Consistent marginals for a spin-½ chain with XIZ, ZIX, XX, XZ and ZX terms

Each site n ∈ ℤ has a spin ½, with Pauli matrices Xₙ, Yₙ, Zₙ, and

H = Σₙ [−XₙZₙ₊₂ − ZₙXₙ₊₂ − XₙXₙ₊₁ + XₙZₙ₊₁ + ZₙXₙ₊₁].

Bound the ground-state energy per site, e, by requiring a cluster's density matrix to look translation invariant.

Gaps and percentages come from the printed, rounded numbers, unless stated otherwise.

On sites 1…5, sharing each term equally among its copies gives

K = −(1/3) (X₁Z₃ + X₂Z₄ + X₃Z₅ + Z₁X₃ + Z₂X₄ + Z₃X₅) − (1/4) (X₁X₂ + X₂X₃ + X₃X₄ + X₄X₅) + (1/4) (X₁Z₂ + X₂Z₃ + X₃Z₄ + X₄Z₅ + Z₁X₂ + Z₂X₃ + Z₃X₄ + Z₄X₅),

whose translates add up to H. The lowest of the 32 levels of K is −1.9810. So e ≥ −1.981 (bounds are verified and rounded outwards). Averaged over translations, the true state has the same reduced density matrix (marginal) on sites 1…4 and on 2…5, and minimizing ⟨K⟩ under that condition raises the bound to −1.881. To see what matters, each row below requires one more operator to have the same mean on all its copies in the cluster. Each was picked for its gain and simplicity, from up to 13 tried at that step.

operator | copies' means in the previous optimal density matrix | e ≥ | part of the full gain so far | lost if only this row is dropped (from unrounded values)
YₙYₙ₊₁ | 0.35, 0.21, 0.21, 0.35 | −1.965 | 16% | 2%
YₙYₙ₊₂ | 0.34, 0.51, 0.34 | −1.950 | 31% | 9%
ZₙZₙ₊₂ | 0.32, 0.45, 0.32 | −1.945 | 36% | 0.5%
XₙZₙ₊₁ | −0.523, −0.451, −0.460, −0.511 | −1.942 | 39% | 23%
ZₙXₙ₊₁ | −0.55, −0.45, −0.42, −0.53 | −1.919 | 62% | 23%

The multipliers of these conditions add terms that cancel between translates. Rounded, they give the certificate

K′ = −0.35 X₁Z₃ − 0.3 X₂Z₄ − 0.35 X₃Z₅ − 0.35 Z₁X₃ − 0.3 Z₂X₄ − 0.35 Z₃X₅ − 0.25 X₁X₂ − 0.25 X₂X₃ − 0.25 X₃X₄ − 0.25 X₄X₅ + 0.1 X₁Z₂ + 0.5 X₂Z₃ + 0.35 X₃Z₄ + 0.05 X₄Z₅ + 0.05 Z₁X₂ + 0.35 Z₂X₃ + 0.5 Z₃X₄ + 0.1 Z₄X₅ − 0.05 Y₁Y₂ + 0.05 Y₂Y₃ + 0.05 Y₃Y₄ − 0.05 Y₄Y₅ − 0.05 Y₁Y₃ + 0.1 Y₂Y₄ − 0.05 Y₃Y₅ − 0.05 Z₁Z₃ + 0.1 Z₂Z₄ − 0.05 Z₃Z₅.

The lowest of the 32 levels of K′ is −1.9179. So e ≥ −1.918. This beats the last row, because rounding has also made the shares of XₙZₙ₊₂ and ZₙXₙ₊₂ unequal. The full −1.881 uses all the conditions, in a separate certificate.

Matrix-product states of bond dimension χ give e ≤ −1.787 (χ = 2) and −1.824 (χ = 4 to 32). The best product state found has −1.562, so the correlation energy is about 0.262. The table's three lower bounds impose no condition, equal means for the terms of H, and equal marginals. The gap from the third to −1.824 is given relative to the correlation energy.

cluster | states | no condition | terms of H | marginals | gap | time
1, 2, 3 | 8 | −2.293 | −2.178 | −2.178 | 135% | 0.02 s
1…4 | 16 | −2.305 | −2.178 | −2.178 | 135% | 0.02 s
1…5 | 32 | −1.981 | −1.916 | −1.881 | 22% | 0.03 s
1…6 | 64 | −2.011 | −1.895 | −1.881 | 22% | 0.2 s
1…7 | 128 | −1.924 | −1.862 | −1.842 | 6.9% | 4 s

Hence −1.842 ≤ e ≤ −1.824. The lower bound comes from the marginals on sites 1…7, by a separate certificate that is not printed. On sites 1…7, operators outside H close 53% of the gap left at −1.862.

uncertified mean | optimum on 5 spins | on 7 | trial state
XₙZₙ₊₂ | 0.497 | 0.500 | 0.493
ZₙXₙ₊₂ | 0.497 | 0.500 | 0.493
XₙXₙ₊₁ | −0.159 | −0.196 | −0.207
XₙZₙ₊₁ | −0.522 | −0.519 | −0.523
ZₙXₙ₊₁ | −0.522 | −0.519 | −0.523
YₙYₙ₊₁ | 0.305 | 0.274 | 0.250
YₙYₙ₊₂ | 0.250 | 0.213 | 0.176
ZₙZₙ₊₂ | 0.435 | 0.453 | 0.475

The optimum has entropy 1.03 bits on sites 1…5 but 1.32 on 1…4, a drop that no translation-invariant state can have. On 1…7 the drop is 0.22 bits.

With coefficient g on O = ZₙXₙ₊₁, equal marginals within sites 1…6 and freshly optimized trial states with χ ≤ 16 give:

g | e ≥ | e ≤ | product state | gap | ⟨O⟩ at the optimum | in the trial state
0.25 | −1.533 | −1.465 | −1.200 | 26% | −0.348 | −0.405
0.5 | −1.635 | −1.575 | −1.320 | 24% | −0.448 | −0.468
1 | −1.881 | −1.824 | −1.562 | 22% | −0.523 | −0.523
1.5 | −2.151 | −2.093 | −1.805 | 20% | −0.555 | −0.550
2 | −2.434 | −2.372 | −2.050 | 19% | −0.576 | −0.566